A two-dimensional exciton on an ionized donor: a moment bootstrap for the energy, and which identities to add

Particles 1 and 2 move in the xy plane with masses 1 and 3 and charges −1 and 1, around a fixed particle 3 of charge 1. The distances of 1 and 2 from 3 are a and b, and from each other u. Throughout, ∇² stands for Σ∇ᵢ²/mᵢ and ∇f·∇g for Σ∇ᵢf·∇ᵢg/mᵢ, summed over the moving particles. E is the ground-state energy. In units with ħ = 1, in which the Coulomb energy of unit charges at unit distance is 1,
  H = −∇²/2 + V, with V = −1/a + 1/b − 1/u.
A large variational calculation gives E ≈ −2.1409 (computed), and the continuum starts at −2. The task is to prove a lower bound without a basis set.

The configurations are |a − b| ≤ u ≤ a + b. The cosines of the triangle's angles at 1, 2 and 3 are c₁ = (a² + u² − b²)/(2au), c₂ = (b² + u² − a²)/(2bu) and c = (a² + b² − u²)/(2ab). The lowest state is unique and has no nodes, so it is a function of a, b and u. With Δ = ∇²,
  |∇a|² = 1, |∇b|² = 1/3, |∇u|² = 4/3, ∇a·∇b = 0, ∇a·∇u = c₁, ∇b·∇u = c₂/3, Δa = 1/a, Δb = 1/(3b), Δu = 4/(3u).

Let ψ be the lowest state, ⟨X⟩ the mean of X with weight |ψ|², and g = ∇ ln ψ. For any function f, ⟨f(H − E)⟩ = 0, which after integrating by parts reads
  ⟨f|g|²/2 + f(V − E) − Δf/4⟩ = 0.
For any vector field Y, integrating by parts gives
  ⟨Y·g + div Y/2⟩ = 0,
where div(h∇v) = ∇h·∇v + hΔv. Here Y and ∇f must stay bounded near the charges, have no jumps, and grow at most like a power, so that no boundary term is left. The bootstrap keeps a few of these identities, forgets that they come from a wave function, and allows any probability distribution of the configuration and of g that satisfies them. The bound is the lowest energy of any allowed distribution. An identity that this distribution already satisfies can't improve it alone. One that it violates may not either, if other distributions tie with it. To prove a bound, add the identities with multipliers, so that f and Y become sums, and κ multiplies the virial theorem, ⟨|g|²/2 − V′/2⟩ = 0, where V′ is the derivative of V with respect to a dilation, which multiplies each term by its degree in length. Completing the square in g gives
  ⟨f(V − E) − κV′/2 − Δf/4 + div Y/2 − |Y|²/(2(f + κ))⟩ ≤ 0, provided that f ≥ 0 and f + κ ≥ 0.
So if the function in these brackets is nowhere negative with E₀ in place of E, then (E − E₀)⟨f⟩ ≥ 0, and E ≥ E₀. “Proved” means that this was verified rigorously for all configurations by Bernstein subdivision. Proved bounds are rounded down, and the gaps and their percentages come from the bounds and E as printed. Limits are for ε → 0⁺, and a vanishing probability can still add to a mean that is large there. The distributions are rounded, so they meet even the kept identities only to within about 3% of their terms.

Each round scans a list of 29 simple identities for single additions, taking each f with its matching Y. It also looks for groups, by adding all the identities up to some degree and, if they gain, dropping the least useful in turn. It sets aside additions that gain too little, are numerically doubtful, or would bring more than 8 new identities or 20 in all. Of the rest it keeps the one with the largest estimate of ln(old gap/new gap)/(n + 1), even if another has a better bound. Here n is the number of identities added, and the gap is to the computed E. Any other additions shown are picked afterwards, and only if their bounds are worse and don't nearly tie.

Start with (1), (2), (3) and (4):
  (1) f = 1: ⟨|g|²⟩/2 − ⟨1/a⟩ + ⟨1/b⟩ − ⟨1/u⟩ − E = 0.
  (2) Y = ∇a: ⟨∇a·g⟩ + ⟨1/a⟩/2 = 0.
  (3) Y = ∇b: ⟨∇b·g⟩ + ⟨1/b⟩/6 = 0.
  (4) Y = ∇u: ⟨∇u·g⟩ + 2⟨1/u⟩/3 = 0.
With f = 1 and Y = 2∇a + 1.5∇u, E ≥ −6.5 is proved, which leaves a gap of 4.4 to the computed E.

Round 1. Some of the candidate identities:
  (5) f = u: ⟨u|g|²⟩/2 − ⟨1/u⟩/3 − 1 − ⟨u/a⟩ + ⟨u/b⟩ − E⟨u⟩ = 0.
  (6) Y = u∇a: ⟨u∇a·g⟩ + ⟨u/a⟩/2 + ⟨c₁⟩/2 = 0.
  (7) f = b: ⟨b|g|²⟩/2 − ⟨1/b⟩/12 + 1 − ⟨b/a⟩ − ⟨b/u⟩ − E⟨b⟩ = 0.
  (8) Y = b∇a: ⟨b∇a·g⟩ + ⟨b/a⟩/2 = 0.
  (9) Y = b∇b: ⟨b∇b·g⟩ + 1/3 = 0.
  (10) Y = a∇a: ⟨a∇a·g⟩ + 1 = 0.
  (11) Y = a∇u: ⟨a∇u·g⟩ + 2⟨a/u⟩/3 + ⟨c₁⟩/2 = 0.
  (12) Y = b∇u: ⟨b∇u·g⟩ + 2⟨b/u⟩/3 + ⟨c₂⟩/6 = 0.
  (13) The virial theorem, from ⟨[H, G]⟩ = 0 for the generator G of dilations: ⟨|g|²⟩/2 − ⟨1/a⟩/2 + ⟨1/b⟩/2 − ⟨1/u⟩/2 = 0.
Adding identities to those kept so far would give (computed):
  (5), (6), (7), (8), (9), (10) and (11): E ≥ −2.6
  (7), (8), (9) and (12): no gain (meaning under about 1% of what is left to gain)
  (13): no gain
Keep (5), (6), (7), (8), (9), (10) and (11). Leaving one of them out would give, for example (computed):
  (5), (6), (7), (8), (9) and (11) alone: E ≥ −3.9
  (5), (6), (7), (8), (10) and (11) alone: E ≥ −2.9
With f = 1 + 4b + 2u and Y = (2.7 − 6a + 9b + 3u)∇a + (9b − 3)∇b + (2.75 + 6a)∇u, E ≥ −2.64 is proved, which leaves a gap of 0.50.

Round 2. Some of the candidate identities:
  (14) Y = u∇u: ⟨u∇u·g⟩ + 4/3 = 0.
Adding identities to those kept so far would give (computed):
  (12) and (14): E ≥ −2.42
  (14): E ≥ −2.57
  (13): E ≥ −2.60
  (12): no gain
Keep (12) and (14). With f = 1 + 4b + 0.6u and Y = (2.3 − 3.4a + 5.5b + 3.7u)∇a + (7b − 2.5)∇b + (2.1 + 3.5a + 2.5b − 2.6u)∇u, E ≥ −2.43 is proved, which leaves a gap of 0.29.

Round 3. Some of the candidate identities:
  (15) Y = a∇b: ⟨a∇b·g⟩ + ⟨a/b⟩/6 = 0.
  (16) f = a²: ⟨a²|g|²⟩/2 − 1 + ⟨a²/b⟩ − ⟨a²/u⟩ − ⟨a⟩ − E⟨a²⟩ = 0.
  (17) Y = a²∇u: ⟨a²∇u·g⟩ + 2⟨a²/u⟩/3 + ⟨ac₁⟩ = 0.
  (18) f = b²: ⟨b²|g|²⟩/2 − 1/3 − ⟨b²/a⟩ − ⟨b²/u⟩ + ⟨b⟩ − E⟨b²⟩ = 0.
  (19) Y = b²∇a: ⟨b²∇a·g⟩ + ⟨b²/a⟩/2 = 0.
  (20) Y = b²∇b: ⟨b²∇b·g⟩ + ⟨b⟩/2 = 0.
  (21) Y = b²∇u: ⟨b²∇u·g⟩ + 2⟨b²/u⟩/3 + ⟨bc₂⟩/3 = 0.
  (22) Y = u∇b: ⟨u∇b·g⟩ + ⟨u/b⟩/6 + ⟨c₂⟩/6 = 0.
  (23) f = a: ⟨a|g|²⟩/2 − ⟨1/a⟩/4 − 1 + ⟨a/b⟩ − ⟨a/u⟩ − E⟨a⟩ = 0.
Adding identities to those kept so far would give (computed):
  (15): no gain
  (18), (19), (20) and (21): no gain
  (13): E ≥ −2.416
  (16), (17) and (22): E ≥ −2.315
  (15) and (23): E ≥ −2.410
Keep (16), (17) and (22). Leaving one of them out would give, for example (computed):
  (16) and (17) alone: E ≥ −2.389
With f = 1 + 3.52b + 0.727u + 1.1a² and Y = (2.011 − 0.56a + 5b + 3.5u)∇a + (−2.69 + 10b − 4.5u)∇b + (2.05 + 3a + 2b − 2.1u + 2a²)∇u, E ≥ −2.321 is proved, which leaves a gap of 0.18.

Round 4. Some of the candidate identities:
  (24) Y = a²∇a: ⟨a²∇a·g⟩ + 3⟨a⟩/2 = 0.
Adding identities to those kept so far would give (computed):
  (13), (18) and (19): E ≥ −2.272
  (15) and (23): E ≥ −2.311
  (18), (19), (20) and (21): E ≥ −2.301
  (24): E ≥ −2.310
  (13): E ≥ −2.301
Keep (13), (18) and (19). Leaving one of them out would give, for example (computed):
  (18) and (19) alone: E ≥ −2.303
With f = 1 + 4.6b + 1.32u + 2.71a² + 0.61b², Y = (4.062 + 0.6a + 7b + 4.7u + 1.3b²)∇a + (−7.8 + 19.3b − 8u)∇b + (3.83 + 5a + 2b − 2.7u + 5a²)∇u and κ = 2, E ≥ −2.277 is proved, which leaves a gap of 0.14.
One more round was tried, but did not end in a better proved bound.

With 19 identities, the gap is 3.1% of the first one, and 97% of the binding energy.